Choosing operators to bound an ionization energy: 6 electrons in 5 orbitals of silylamine with the three bonds at N in one plane

Silylamine (H₅NSi, SMILES N[SiH3]), with the three bonds at N in one plane. Bond lengths in Å: N–Si 1.72; N–H3 1.01. We keep 6 electrons in 5 atom-centred combinations of RHF/cc-pVDZ orbitals, and freeze the other 20. They are 1 = sp(N→H3), 2 = s(H3), 3 = sp(N→Si), 4 = sp(Si→N), 5 = p(N).

Let a_p and b_p remove an up and a down electron from orbital p, and E_pq = a_p†a_q + b_p†b_q. Then H = Σ h_pq E_pq + ½ Σ (pq|rs) (E_pq E_rs − δ_qr E_ps) is defined by these rounded integrals, with h_pq = h_qp and (pq|rs) = (qp|rs) = (rs|pq). Any others are set to zero. That can drop small repulsion integrals, apart from their mean field, which we add to h. With that and the rounding, this H is only a model of the active space. Energies are in millihartree.
h11 = −3583, h22 = −2346, h33 = −3536, h44 = −1843, h55 = −3079, h12 = −406, h13 = −165, h14 = −98, h15 = −7, h23 = −122, h24 = −70, h25 = −5, h34 = −456, h35 = −18, h45 = −16
(11|11) = 936, (11|22) = 530, (11|33) = 679, (11|44) = 319, (11|55) = 640, (22|22) = 788, (22|33) = 371, (22|44) = 230, (22|55) = 387, (33|33) = 865, (33|44) = 403, (33|55) = 617, (44|44) = 424, (44|55) = 328, (55|55) = 604
(12|12) = 18, (13|13) = 56, (14|14) = 7, (15|15) = 59, (23|23) = 8, (25|25) = 6, (34|34) = 21, (35|35) = 69, (45|45) = 15
(11|13) = 31, (11|14) = 36, (11|23) = 14, (11|24) = −3, (11|34) = 10, (11|45) = 3, (22|12) = 31, (22|13) = 23, (22|14) = 22, (22|23) = −22, (22|24) = −6, (22|34) = 12, (33|12) = −28, (33|13) = 3, (33|14) = 8, (33|15) = −3, (33|23) = 39, (33|24) = −4, (33|34) = 36, (33|35) = 2, (33|45) = 2, (44|12) = −4, (44|14) = −11, (44|23) = 14, (44|24) = −5, (44|34) = 31, (44|45) = −2, (55|12) = −11, (55|13) = 7, (55|14) = 17, (55|15) = 3, (55|23) = 20, (55|24) = −2, (55|34) = 22, (55|35) = 5, (55|45) = 5
(12|13) = 7, (12|23) = −4, (13|23) = −9, (13|24) = 2, (13|35) = −2, (14|34) = −4, (15|25) = 5, (15|35) = 30, (15|45) = 9, (25|35) = 5, (25|45) = 3, (35|45) = 15

Let E₁ be the lowest energy of this finite-basis H for 6 electrons with total spin 0 (sector 1), and E₂ that for 5 electrons with total spin 1/2 (sector 2), in the same orbitals. To bound E₂ − E₁ we need both energies from both sides. ⟨H⟩ is linear in the moments γ_pq = ⟨E_pq⟩ and Γ(pq|rs) = ⟨E_pq E_rs⟩ − δ_qr γ_ps, the spin-free one- and two-electron reduced density matrices (RDMs). As H is real, we can take the state to be real, with γ_pq = γ_qp and Γ(pq|rs) = Γ(rs|pq) = Γ(qp|sr). Minimizing ⟨H⟩ over all values of the moments that meet a chosen set of necessary conditions is a semidefinite program, and gives a lower bound (the variational 2-RDM method, or bootstrap).

Our operators are the excitations E_pq, the triplet excitations M_pq = √6 b_p†a_q, the singlet pairs S_pq = b_q a_p + b_p a_q, the triplet pairs T_pq = √6 a_q a_p, the hole pairs S† and T†, and c_p = √2 a_p and c†. The square roots only clear fractions. Averaging a state over all directions of its spin leaves γ and Γ unchanged, so we always do so, for trial states too. Then γ and Γ determine the averages of our operators' products. Normal ordering gives
⟨S_pq†S_rs⟩ = Γ(pr|qs) + Γ(ps|qr)
⟨T_pq†T_rs⟩ = Γ(pr|qs) − Γ(ps|qr)
For holes, add 2δ_pq w_rs + 2δ_rs w_pq − δ_ps w_rq − δ_rq w_ps to each Γ(pq|rs), where w = δ − γ.

The N-representability conditions that we impose are:
- Sum rules, two for the number of electrons and one for the total spin: in sector 1, Σ γ_pp = 6, Σ_r Γ(pq|rr) = 5γ_pq and Σ_r Γ(pr|rq) = −γ_pq, and in sector 2, Σ γ_pp = 5, Σ_r Γ(pq|rr) = 4γ_pq and Σ Γ(pq|qp) = −4.
- Box bounds: 0 ≤ γ_pp ≤ 2, 0 ≤ Γ(pp|qq) ≤ 4, and any other γ is within ±1 and Γ within ±2.
- ⟨A†A⟩ ≥ 0 for each single operator A above.
- The square O†O has ⟨O†O⟩ ≥ 0 for every real combination O of the operators in a chosen basis, so that their moment matrix ⟨A†B⟩ is positive semidefinite. It has a block for each type of operator, and the constant 1 counts as type E. Complete blocks give the P (S, T), Q (S†, T†) and G (E, M) conditions.

This H is small enough to diagonalize, so we do that first. To make a trial state for each sector, we take the main kets of its exact lowest state, and optimize and round their amplitudes. Each trial state, which we don't normalize, gives an upper bound. In its kets, pq creates the singlet pair a_p†b_q† + a_q†b_p†, pp creates a_p†b_p†, and a lone p creates a_p†.
ψ₁ = 100|11 33 55⟩ + 97|12 33 55⟩ + 73|11 34 55⟩ + 65|12 34 55⟩ + 65|22 33 55⟩ + 40|11 44 55⟩ + 38|22 34 55⟩ + 32|12 44 55⟩ + 17|22 44 55⟩ − 3|11 22 55⟩ − 2|11 22 33⟩ − 2|11 33 44⟩ − 2|13 22 55⟩ + 2|13 24 55⟩ − 2|14 22 55⟩ − |11 22 34⟩ − |11 23 55⟩ − |11 24 33⟩ − |12 33 44⟩ − |13 44 55⟩ − |33 44 55⟩
Its energy is U₁ ≈ −12067.451, and its correlation energy, counted from the determinant of its most occupied natural orbitals, is 25. The orbitals hold 1.22, 0.78, 1.43, 0.57 and 2.00 electrons.

ψ₂ = 100|11 33 5⟩ + 81|12 33 5⟩ + 58|11 34 5⟩ + 43|12 34 5⟩ + 43|22 33 5⟩ + 25|11 44 5⟩ + 20|22 34 5⟩ + 16|12 44 5⟩ + 7|22 44 5⟩ + 4|15 33 2⟩ − 3|11 55 3⟩ − 3|13 22 5⟩ − 2|11 22 5⟩ + 2|11 35 4⟩ − 2|11 55 4⟩ − 2|12 55 3⟩ − 2|13 44 5⟩ − 2|14 22 5⟩ + 2|14 33 5⟩ + 2|15 34 2⟩ + |11 24 5⟩ − |11 25 3⟩ + |12 35 4⟩ − |12 55 4⟩ + |13 24 5⟩ − |23 44 5⟩ + |24 33 5⟩
Its energy is U₂ ≈ −11693.151, and its correlation energy, counted from the determinant of its most occupied natural orbitals, is 20. The orbitals hold 1.36, 0.64, 1.58, 0.42 and 1.00 electrons. We also solve each sector with complete blocks beforehand, and use those bounds and the exact energies to decide when to stop.

Each sector's gap is its U minus its lower bound, a gain is a rise of that bound, and the window on E₂ − E₁ is the sum of the two gaps. We use one basis for both sectors. We start with these operators in the basis:
Complete blocks: E, M
The bounds are then −12072.89 and −11707.56.

At each step we look for single operators or groups of up to three that would rule out either sector's minimizer, and shortlist them by cheap estimates that use the trial states. We try each candidate by solving both sectors again, and keep the one that narrows the window most per operator. Those that we show or work through are picked afterwards: the winner, the best for each sector alone, and a sample that favours the better ones. We give each with the lowest eigenvalue that its block would have at each sector's minimizer. It can gain only where that is negative. Choices are made before rounding, and ties or very near ties are broken arbitrarily. Gains, losses and computed bounds follow from the rounded gaps, so a very small gain or loss shows as zero. Moments, matrix entries, weights and other diagnostics are each rounded from unrounded values, so they can disagree in the last digits, or show as zero when small. Numbers are computed in floating point unless they are called proved. Proved bounds are rounded outwards, and their differences come from the printed numbers. By the minimizer we mean the optimal moments, taken near their analytic centre if they aren't unique.

The dual solution is a certificate: it writes ⟨H⟩ as the bound plus nonnegative terms, such as weighted squares. A term's slack is its value in ψ, so the slacks add up to the gap and show where the bound, or ψ, falls short. In a tight certificate, an operator's square can therefore have a large weight only if the operator nearly annihilates ψ. A certificate's split into squares isn't unique, so squares that we quote in different places can come from different splits.

Step 1. The gaps are 5.44 and 14.41. We try 15 candidates, and show 7.
Sector 1. Slack in each block or other part of the certificate, leaving out any that rounds to zero: single operators 0.1, E 2.8, M 2.5.
The minimizer in sector 1 has γ44 = 0.573 (0.565 in ψ₁). For A = T45† and B = T35†,
⟨A†A⟩ = 6 − 3γ44 − 3γ55 + Γ(44|55) − Γ(45|54) = 0
⟨A†B⟩ = −3γ34 + Γ(34|55) − Γ(35|54) = 0.0070, ⟨B†B⟩ = 6 − 3γ33 − 3γ55 + Γ(33|55) − Γ(35|53) = 0.006
So O = A − 0.6B has ⟨O†O⟩ = −0.0062, against 0.00078 in ψ₁.
add | eigenvalue in sector 1 | in sector 2 | gain in sector 1 | in sector 2
S11†, S33†, S55† | −0.043 | −0.26 | 1.56 | 6.09
S11†, S44†, S55† | −0.027 | −0.13 | 1.28 | 1.87
S11†, S55† | −0.0087 | −0.12 | 0.37 | 1.65
S12†, S33†, S55† | −0.024 | −0.17 | 1.10 | 4.11
S33†, S55† | −0.012 | −0.17 | 0.54 | 4.09
T25†, T35†, T45† | −0.0051 | 0.0032 | 0.11 | 0.00
T35†, T45† | −0.0045 | 0.0044 | 0.09 | 0.00
We keep S11†, S33† and S55†. The new certificate in sector 2 has S11† in the square of S55† + 0.33 S33† + 0.19 S11†, with weight 46, and its cross terms with S11† supply 34 of the coefficient 59 of Γ(15|15) in ⟨H⟩.

Step 2. The gaps are 3.88 and 8.32. We try 19 candidates, and show 8.
Sector 1. The off-diagonal moments that lower the minimizer's energy most, relative to ψ₁, are Γ(13|13) = −0.05 (−0.01 in ψ₁; coefficient 56 in ⟨H⟩, counting every term with this moment), γ13 = 0.002 (−0.004 in ψ₁; coefficient −330 in ⟨H⟩) and Γ(15|35) = −0.017 (−0.002 in ψ₁; coefficient 60 in ⟨H⟩).
Sector 2. Terms with most slack, taking at most one from each block: the square of E35 + 0.81 E15 − 0.69 E52 + 0.66 E51 + … with weight 60 has 2.4; the square of M52 − 0.82 M35 − 0.62 M15 + 0.61 M54 + … with weight 17 has 1.5.
The minimizer in sector 1 has Γ(33|33) = 0.970 (0.987 in ψ₁) and Γ(13|13) = −0.05 (−0.01 in ψ₁; coefficient 56 in ⟨H⟩). For A = S33†, B = S34† and C = S11†,
⟨A†A⟩ = 4 − 4γ33 + 2Γ(33|33) = 0.214
⟨A†B⟩ = −2γ34 + 2Γ(33|34) = −0.445, ⟨B†B⟩ = 2 − γ33 − γ44 + Γ(33|44) + Γ(34|43) = 0.922
⟨A†C⟩ = 2Γ(13|13) = −0.100, ⟨B†C⟩ = 2Γ(13|14) = 0.02, ⟨C†C⟩ = 4 − 4γ11 + 2Γ(11|11) = 0.44
So O = A + 0.5B + 0.2C has ⟨O†O⟩ = −0.019, against 0.013 in ψ₁.
add | eigenvalue 1 | eigenvalue 2 | gain 1 | gain 2
S12, S22, S44 | −0.011 | −0.0093 | 0.40 | 0.32
S22, S34, S44 | −0.0077 | −0.0079 | 0.15 | 0.18
S13† | −0.0049 | −0.050 | 0.25 | 1.05
S14† | −0.0032 | −0.0083 | 0.17 | 0.21
S15† | −0.00021 | −0.00020 | 0.00 | 0.01
S24† | −0.0022 | −0.00041 | 0.12 | 0.01
S34† | −0.018 | −0.027 | 1.26 | 0.43
S45† | −0.00015 | −0.000019 | 0.00 | 0.00
We keep S34†, which puts a singlet pair into sp(N→Si) and sp(Si→N). The operator S34† + 1.6 S33† puts an electron into the bonding combination of sp(Si→N) and sp(N→Si), φ4 + 1.6φ3 (where φ_p is orbital p), which already holds 1.99 electrons. So its square averages to only 0.034 in ψ₁, against 0.89 for S34† alone. The new certificate in sector 1 has S34† in the square of S33† + 0.49 S34† + 0.12 S55† + 0.11 S11†, with weight 127, and its cross terms with S34† supply −250 of the coefficient −912 of γ34 in ⟨H⟩.

Step 3. The gaps are 2.619 and 7.89. We try 19 candidates, and show 8.
The minimizer in sector 1 has Γ(14|23) = 0.030 (0.008 in ψ₁; coefficient 0 in ⟨H⟩). For A = T12† and B = T34†,
⟨A†A⟩ = 6 − 3γ11 − 3γ22 + Γ(11|22) − Γ(12|21) = 0
⟨A†B⟩ = Γ(13|24) − Γ(14|23) = −0.0029, ⟨B†B⟩ = 6 − 3γ33 − 3γ44 + Γ(33|44) − Γ(34|43) = 0.0013
So O = A + 0.8B has ⟨O†O⟩ = −0.0038, against 0.00065 in ψ₁.
add | eigenvalue 1 | eigenvalue 2 | gain 1 | gain 2
S12† | −0.012 | −0.053 | 0.441 | 0.78
S12†, S22†, S44† | −0.019 | −0.061 | 0.810 | 1.16
S13† | −0.0051 | −0.049 | 0.301 | 1.02
S13†, S14† | −0.0075 | −0.10 | 0.343 | 1.90
S13†, S23† | −0.0071 | −0.11 | 0.342 | 1.88
S22† | −0.0028 | −0.025 | 0.038 | 0.45
T12†, T34† | −0.0023 | 0.0060 | 0.104 | 0.00
T25†, T35†, T45† | −0.0019 | 0.0026 | 0.028 | 0.00
We keep S13†, which puts a singlet pair into sp(N→H3) and sp(N→Si).

Step 4. The gaps are 2.318 and 6.87. We try 18 candidates, and show 10.
Sector 2. Off the diagonal, the energy is lowered most by γ23 = 0.021 (0.014 in ψ₂; coefficient −244 in ⟨H⟩), Γ(15|51) = −0.746 (−0.718 in ψ₂; coefficient 59 in ⟨H⟩) and Γ(15|15) = −0.022 (0.000 in ψ₂; coefficient 59 in ⟨H⟩).
The minimizer in sector 2 has Γ(15|15) = −0.022 (0.000 in ψ₂; coefficient 59 in ⟨H⟩) and Γ(15|25) = −0.024 (0.000 in ψ₂; coefficient 10 in ⟨H⟩). For A = S11†, B = S55† and C = S12†,
⟨A†A⟩ = 4 − 4γ11 + 2Γ(11|11) = 0.27
⟨A†B⟩ = 2Γ(15|15) = −0.045, ⟨B†B⟩ = 4 − 4γ55 + 2Γ(55|55) = 0.02
⟨A†C⟩ = −2γ12 + 2Γ(11|12) = −0.52, ⟨B†C⟩ = 2Γ(15|25) = −0.05, ⟨C†C⟩ = 2 − γ11 − γ22 + Γ(11|22) + Γ(12|21) = 1.02
So O = A + B + 0.5C has ⟨O†O⟩ = −0.12, against 0.002 in ψ₂.
add | eigenvalue 1 | eigenvalue 2 | gain 1 | gain 2
S12† | −0.011 | −0.056 | 0.305 | 0.87
S12†, S22†, S44† | −0.020 | −0.067 | 0.700 | 1.61
S14† | −0.0029 | −0.044 | 0.042 | 0.88
S15† | −0.00011 | −0.00044 | 0.001 | 0.01
S22† | −0.0043 | −0.025 | 0.041 | 0.55
S25† | −0.000056 | −0.00021 | 0.001 | 0.00
S45† | −0.000020 | −0.00044 | 0.000 | 0.01
T12, T13 | 0.0033 | −0.0023 | 0.000 | 0.05
T12, T14 | 0.0033 | −0.0021 | 0.000 | 0.05
T12, T34 | 0.0010 | −0.0031 | 0.000 | 0.16
We keep S12†, which puts a singlet pair into sp(N→H3) and s(H3). The operator S12† + 1.5 S11† puts an electron into the bonding combination of s(H3) and sp(N→H3), φ2 + 1.5φ1, which already holds 1.98 electrons. So its square averages to only 0.050 in ψ₂, against 1.0 for S12† alone. The new certificate in sector 2 has S12† in the square of S33† + 0.81 S11† + 0.4 S55† + 0.34 S12† + …, with weight 31.

Step 5. The gaps are 2.013 and 6.00. We try 17 candidates, and show 8.
Sector 1. Terms with most slack: the square of E11 + 0.75 E22 + 0.72 E31 − 0.77 + … with weight 159 has 0.43; the square of S55† + 0.96 S33† + 0.43 S34† + 0.38 S11† + … with weight 69 has 0.39; the square of M33 + 0.44 M44 − 0.32 M34 + 0.27 M43 + … with weight 129 has 0.17.
Sector 1. Off the diagonal, the energy is lowered most by γ13 = −0.0010 (−0.0042 in ψ₁; coefficient −330 in ⟨H⟩), Γ(13|13) = −0.020 (−0.007 in ψ₁; coefficient 56 in ⟨H⟩), Γ(15|15) = −0.014 (−0.006 in ψ₁; coefficient 59 in ⟨H⟩) and Γ(45|45) = −0.029 (−0.012 in ψ₁; coefficient 15 in ⟨H⟩).
The minimizer in sector 2 has Γ(25|25) = −0.022 (0.000 in ψ₂; coefficient 6 in ⟨H⟩), Γ(11|22) = 0.51, Γ(12|21) = 0.51, Γ(12|22) = 0.258, Γ(15|25) = 0.011, Γ(22|22) = 0.133 and Γ(55|55) = 0.018. For O = S22 + 0.8 S55 − 0.5 S12,
⟨O†O⟩ = 2Γ(22|22) + 1.28Γ(55|55) + 0.25[Γ(11|22) + Γ(12|21)] + 3.2Γ(25|25) − 2Γ(12|22) − 1.6Γ(15|25) = 0.266 + 0.023 + 0.255 − 0.070 − 0.516 − 0.018 = −0.060, against 0.0059 in ψ₂.
add | eigenvalue 1 | eigenvalue 2 | gain 1 | gain 2
S12, S22, S55 | 0.0014 | −0.033 | 0.000 | 0.17
S22† | −0.0079 | −0.010 | 0.073 | 0.41
S22†, S44† | −0.016 | −0.015 | 0.395 | 0.74
S23† | −0.0017 | −0.054 | 0.062 | 1.09
S25† | −0.00023 | −0.00016 | 0.003 | 0.01
S45† | −0.000014 | −0.00044 | 0.000 | 0.02
T12, T13 | 0.0034 | −0.0022 | 0.000 | 0.05
T12, T34 | 0.0005 | −0.0037 | 0.000 | 0.23
We keep S23†, which puts a singlet pair into s(H3) and sp(N→Si). The operator S23† + 1.5 S13† puts an electron into the bonding combination of s(H3) and sp(N→H3), φ2 + 1.5φ1, which already holds 1.98 electrons. So its square averages to only 0.014 in ψ₂, against 0.30 for S23† alone. The new certificate in sector 2 has S23† in the square of S55† + 0.27 S33† + 0.2 S13† + 0.2 S11† + 0.17 S23† + …, with weight 54, and its cross terms with S23† supply 7.3 of the coefficient 14 of Γ(12|13) in ⟨H⟩.

Step 6. The gaps are 1.951 and 4.91. We try 15 candidates, and show 7.
Sector 1. Slack by part: single operators 0.01, E 1.10, M 0.45, S† 0.39.
The minimizer in sector 2 has Γ(14|23) = 0.019 (0.005 in ψ₂; coefficient 0 in ⟨H⟩) and Γ(12|21) = 0.504 (0.496 in ψ₂; coefficient 18 in ⟨H⟩). For A = T12 and B = T34,
⟨A†A⟩ = Γ(11|22) − Γ(12|21) = 0
⟨A†B⟩ = Γ(13|24) − Γ(14|23) = −0.0033, ⟨B†B⟩ = Γ(33|44) − Γ(34|43) = 0
So O = A + B has ⟨O†O⟩ = −0.0066, against 0.0039 in ψ₂.
add | eigenvalue 1 | eigenvalue 2 | gain 1 | gain 2
S14† | −0.0020 | −0.000064 | 0.039 | 0.00
S15†, S25† | −0.00023 | −0.0080 | 0.001 | 0.23
S22† | −0.0070 | −0.0047 | 0.063 | 0.08
S22†, S44† | −0.016 | −0.0080 | 0.397 | 0.19
S35† | −0.000026 | −0.00056 | 0.000 | 0.02
S45† | −0.000028 | −0.00046 | 0.000 | 0.01
T12, T34 | −0.000059 | −0.0033 | 0.000 | 0.23
We keep S22† and S44†. The operator S44† + 1.6 S34† puts an electron into the bonding combination of sp(Si→N) and sp(N→Si), φ4 + 1.6φ3, which already holds 1.99 electrons. So its square averages to only 0.023 in ψ₁, against 2.0 for S44† alone. The new certificate in sector 1 has S44† in the square of S34† + 0.65 S33† + 0.47 S44† + 0.03 S11† + …, with weight 56, and its cross terms with S44† supply 3.4 of the coefficient 7 of Γ(14|14) in ⟨H⟩.

Step 7. The gaps are 1.554 and 4.72. We try 14 candidates, and show 7.
The minimizer in sector 2 has Γ(14|23) = 0.019 (0.005 in ψ₂; coefficient 0 in ⟨H⟩) and Γ(12|21) = 0.504 (0.496 in ψ₂; coefficient 18 in ⟨H⟩). For A = T12 and B = T34,
⟨A†A⟩ = Γ(11|22) − Γ(12|21) = 0
⟨A†B⟩ = Γ(13|24) − Γ(14|23) = −0.0041, ⟨B†B⟩ = Γ(33|44) − Γ(34|43) = 0
So O = A + B has ⟨O†O⟩ = −0.0082, against 0.0039 in ψ₂.
add | eigenvalue 1 | eigenvalue 2 | gain 1 | gain 2
S12, S22, S44 | −0.00025 | −0.0020 | 0.001 | 0.02
S22, S34, S44 | −0.00032 | −0.0018 | 0.001 | 0.03
S15† | −0.00023 | −0.000069 | 0.001 | 0.00
S35† | −0.00051 | −0.00071 | 0.001 | 0.01
T12, T34 | 0.0007 | −0.0041 | 0.000 | 0.35
T12†, T34† | −0.0020 | 0.0044 | 0.120 | 0.00
T12†, T45† | −0.000067 | 0.0064 | 0.000 | 0.00
We keep T12 and T34.

Step 8. The gaps are 1.554 and 4.37. We try 20 candidates, and show 6.
The minimizer in sector 2 has Γ(25|35) = −0.004 (0.000 in ψ₂; coefficient 10 in ⟨H⟩). For A = S55†, B = S23†, C = S24† and D = S22†,
⟨A†A⟩ = 4 − 4γ55 + 2Γ(55|55) = 0.0026
⟨A†B⟩ = 2Γ(25|35) = −0.0075, ⟨B†B⟩ = 2 − γ22 − γ33 + Γ(22|33) + Γ(23|32) = 0.2983
⟨A†C⟩ = 2Γ(25|45) = 0.0042, ⟨B†C⟩ = −γ34 + Γ(22|34) + Γ(23|42) = −0.5571, ⟨C†C⟩ = 2 − γ22 − γ44 + Γ(22|44) + Γ(24|42) = 1.065
⟨A†D⟩ = 2Γ(25|25) = −0.035, ⟨B†D⟩ = −2γ23 + 2Γ(22|23) = −0.010, ⟨C†D⟩ = −2γ24 + 2Γ(22|24) = −0.03, ⟨D†D⟩ = 4 − 4γ22 + 2Γ(22|22) = 1.71
So O = A + 0.7B + 0.34C + 0.03D has ⟨O†O⟩ = −0.0025, against 0.0041 in ψ₂.
add | eigenvalue 1 | eigenvalue 2 | gain 1 | gain 2
S12, S22, S55 | 0.0012 | −0.032 | 0.000 | 0.07
S22, S34, S44 | −0.00032 | −0.0020 | 0.001 | 0.02
S24† | −0.000008 | −0.0032 | 0.000 | 0.08
S25† | −0.00018 | −0.000034 | 0.001 | 0.00
S35†, S45† | −0.00067 | −0.0038 | 0.004 | 0.06
T12†, T34† | −0.0020 | 0.0040 | 0.120 | 0.00
We keep S24†, which puts a singlet pair into s(H3) and sp(Si→N). The operator S24† + 2 S23† puts an electron into the bonding combination of sp(Si→N) and sp(N→Si), φ4 + 2φ3, which already holds 1.99 electrons. So its square averages to only 0.021 in ψ₂, against 1.1 for S24† alone. The new certificate in sector 2 has S24† in the square of S55† + 0.47 S23† − 0.45 S33† + 0.19 S24† + …, with weight 32, and its cross terms with S24† supply 5.8 of the coefficient 24 of Γ(22|34) in ⟨H⟩.

Step 9. The gaps are 1.554 and 4.29. We try 21 candidates, and show 7.
The minimizer in sector 2 has Γ(15|51) = −0.751 (−0.718 in ψ₂; coefficient 59 in ⟨H⟩). For A = S15† and B = S25†,
⟨A†A⟩ = 2 − γ11 − γ55 + Γ(11|55) + Γ(15|51) = 0.248
⟨A†B⟩ = −γ12 + Γ(12|55) + Γ(15|52) = −0.4379, ⟨B†B⟩ = 2 − γ22 − γ55 + Γ(22|55) + Γ(25|52) = 0.748
So O = A + 0.6B has ⟨O†O⟩ = −0.0082, against 0.0094 in ψ₂.
add | eigenvalue 1 | eigenvalue 2 | gain 1 | gain 2
S34, S44, S55 | 0.0005 | −0.050 | 0.000 | 0.17
S15† | −0.00023 | −0.00049 | 0.001 | 0.01
S15†, S25† | −0.00039 | −0.0064 | 0.002 | 0.14
S15†, S35† | −0.00052 | −0.0013 | 0.004 | 0.03
T15 | 0.0006 | −0.000007 | 0.000 | 0.00
T23 | 0.0006 | −0.0020 | 0.000 | 0.02
T12†, T34† | −0.0020 | 0.0044 | 0.120 | 0.00
We keep S15† and S25†. To see why S15† and S25† go together, note that S15†|12 33 5⟩ = −S25†|11 33 5⟩ and S15†|15 33 2⟩ = 2 S25†|11 33 5⟩. In ψ₂, |12 33 5⟩, |15 33 2⟩ and |11 33 5⟩ have amplitudes 81, 4 and 100, so they cancel in S15† + 0.73 S25†. Its square averages to 0.019 in ψ₂, against 0.28 for S15† alone. The new certificate in sector 2 has S25† in the square of S15† + 0.58 S25† − 0.04 S12† − 0.03 S11† + …, with weight 28.

Step 10. The gaps are 1.552 and 4.15. We try 17 candidates, and show 6.
The minimizer in sector 2 has Γ(14|23) = 0.014 (0.005 in ψ₂; coefficient 0 in ⟨H⟩) and Γ(34|43) = 0.3552 (0.3530 in ψ₂; coefficient 21 in ⟨H⟩). For A = T34, B = T12 and C = T24,
⟨A†A⟩ = Γ(33|44) − Γ(34|43) = 0.00094
⟨A†B⟩ = Γ(13|24) − Γ(14|23) = −0.00142, ⟨B†B⟩ = Γ(11|22) − Γ(12|21) = 0.0021
⟨A†C⟩ = Γ(23|44) − Γ(24|43) = −0.0186, ⟨B†C⟩ = Γ(12|24) − Γ(14|22) = 0.0218, ⟨C†C⟩ = Γ(22|44) − Γ(24|42) = 0.36
So O = A + 0.3B + 0.03C has ⟨O†O⟩ = −0.00012, against 0.0010 in ψ₂.
add | eigenvalue 1 | eigenvalue 2 | gain 1 | gain 2
T12†, T34† | −0.0020 | 0.0018 | 0.120 | 0.00
S34, S44, S55 | 0.0005 | −0.058 | 0.000 | 0.18
S35†, S45† | −0.00063 | −0.0027 | 0.004 | 0.08
T14 | 0.0006 | −0.00012 | 0.000 | 0.00
T24 | 0.0006 | −0.00011 | 0.000 | 0.00
T35 | 0.0006 | −0.00020 | 0.000 | 0.01
We keep T12† and T34†. The new certificate in sector 1 has T34† in the square of T12† + 0.61 T34†, with weight 66.

Step 11. The gaps are 1.432 and 4.15. We try 25 candidates, and show 7.
The minimizer in sector 2 has Γ(34|43) = 0.3552 (0.3530 in ψ₂; coefficient 21 in ⟨H⟩). For A = T34 and B = T13,
⟨A†A⟩ = Γ(33|44) − Γ(34|43) = 0.00094
⟨A†B⟩ = Γ(13|34) − Γ(14|33) = −0.0593, ⟨B†B⟩ = Γ(11|33) − Γ(13|31) = 3.20
So O = A + 0.02B has ⟨O†O⟩ = −0.00015, against 0.00078 in ψ₂.
add | eigenvalue 1 | eigenvalue 2 | gain 1 | gain 2
S34, S44, S55 | 0.0005 | −0.058 | 0.000 | 0.18
S14† | −0.0021 | −0.00045 | 0.029 | 0.02
S45† | −0.000016 | −0.00090 | 0.000 | 0.03
T13 | 0.0023 | −0.00016 | 0.000 | 0.00
T14 | 0.0023 | −0.00012 | 0.000 | 0.00
T24 | 0.0024 | −0.00011 | 0.000 | 0.00
T35 | 0.0024 | −0.00020 | 0.000 | 0.01
We keep S34, S44 and S55. Note that S44|11 44 5⟩ = S34|11 34 5⟩. These kets have amplitudes 25 and 58 in ψ₂, so they cancel in S44 − 0.43 S34. Its square averages to 0.0016 in ψ₂, against 0.12 for S44 alone. The new certificate in sector 2 has S34 in the square of S44 − 0.4 S34 + 0.21 S55, with weight 11.

Step 12. The gaps are 1.432 and 3.97. We try 27 candidates, and show 8.
Sector 1. Terms with most slack: the square of E11 + 0.77 E22 − 0.73 E44 − 0.67 + … with weight 159 has 0.40; the square of S55† + 0.51 S33† + 0.44 S34† + 0.24 S11† + … with weight 119 has 0.23.
Sector 1. Off the diagonal, the energy is lowered most by γ13 = −0.0008 (−0.0042 in ψ₁; coefficient −330 in ⟨H⟩), Γ(13|13) = −0.015 (−0.007 in ψ₁; coefficient 56 in ⟨H⟩) and Γ(15|15) = −0.013 (−0.006 in ψ₁; coefficient 59 in ⟨H⟩).
The minimizer in sector 2 has Γ(25|25) = −0.024 (0.000 in ψ₂; coefficient 6 in ⟨H⟩), Γ(11|11) = 0.86, Γ(12|12) = 0.337, Γ(15|15) = −0.010, Γ(22|22) = 0.135 and Γ(55|55) = 0.006. For O = S22 + S55 − 0.4 S11,
⟨O†O⟩ = 2Γ(22|22) + 2Γ(55|55) + 0.32Γ(11|11) + 4Γ(25|25) − 1.6Γ(12|12) − 1.6Γ(15|15) = 0.270 + 0.012 + 0.275 − 0.096 − 0.539 + 0.016 = −0.062, against 0.0092 in ψ₂.
add | eigenvalue 1 | eigenvalue 2 | gain 1 | gain 2
S11, S22 | −0.0067 | −0.031 | 0.064 | 0.15
S12, S22 | −0.016 | −0.053 | 0.172 | 0.23
S13 | 0.0005 | −0.00035 | 0.000 | 0.00
S14† | −0.0021 | −0.00050 | 0.029 | 0.02
T14 | 0.0023 | −0.00030 | 0.000 | 0.00
T23 | 0.0024 | −0.00026 | 0.000 | 0.00
T15† | −0.000006 | 0.0019 | 0.000 | 0.00
T24† | −0.000081 | 0.0013 | 0.005 | 0.00
We keep S12 and S22. Note that S22|22 33 5⟩ = S12|12 33 5⟩. These kets have amplitudes 43 and 81 in ψ₂, so they cancel in S22 − 0.53 S12. Its square averages to 0.0041 in ψ₂, against 0.28 for S22 alone. The new certificate in sector 2 has S12 in the square of S44 + 0.73 S22 − 0.37 S12 − 0.37 S34 + …, with weight 11, and its cross terms with S12 supply 3.0 of the coefficient 4 of Γ(13|24) in ⟨H⟩.

With 21 operators added, the gaps are 1.260 and 3.74. We stop here, because little is left to gain in this way. Complete blocks would leave 0.870 and 3.40. This is what each of the earlier choices is now worth:
operators | loss in sector 1 if removed | in sector 2
S11†, S33†, S55† | 2.25 | 8.55
S34† | 1.001 | 0.51
S13† | 0.118 | 0.07
S12† | 0.389 | 0.53
S23† | 0.025 | 0.26
S22†, S44† | 0.526 | 0.27
T12, T34 | 0.000 | 0.28
S24† | 0.001 | 0.15
S15†, S25† | 0.003 | 0.18
T12†, T34† | 0.195 | 0.00
S34, S44, S55 | 0.172 | 0.41

The sum-of-squares certificate for the conditions that we chose, rounded to rational numbers and verified in exact arithmetic, proves E₁ ≥ −12068.711. These are some of its main squares:
weight | operator | slack
312 | E11 − 0.53 E12 − 0.4 E44 − 0.49 + … | 0.25
242 | E22 + 0.55 E12 − 0.39 E33 − 0.43 + … | 0.18
201 | M11 + 0.59 M33 + 0.51 M22 + 0.5 M44 + … | 0.04
100 | M33 + 0.75 M44 + 0.37 M22 + 0.31 M12 + … | 0.16

The sum-of-squares certificate for the conditions that we chose, rounded to rational numbers and verified in exact arithmetic, proves E₂ ≥ −11696.90. These are some of its main squares:
weight | operator | slack
311 | E22 + 0.52 E12 + 0.33 E31 − 0.74 + … | 0.22
184 | E11 − 0.65 E12 − 0.4 E44 − 0.46 + … | 0.16
105 | M12 − 0.47 M11 + 0.41 M22 − 0.27 M21 + … | 0.50
41 | M11 + 0.62 M22 + 0.39 M33 + 0.3 M21 + … | 0.28

With the trial states, we have proved −12068.72 ≤ E₁ ≤ −12067.45 and −11696.90 ≤ E₂ ≤ −11693.15, and so 370.55 ≤ E₂ − E₁ ≤ 375.57. In particular, sector 1 is the lower. This holds for this rounded H, and is not a bound for the real molecule. Our earlier diagonalization gave E₂ − E₁ ≈ 374.07.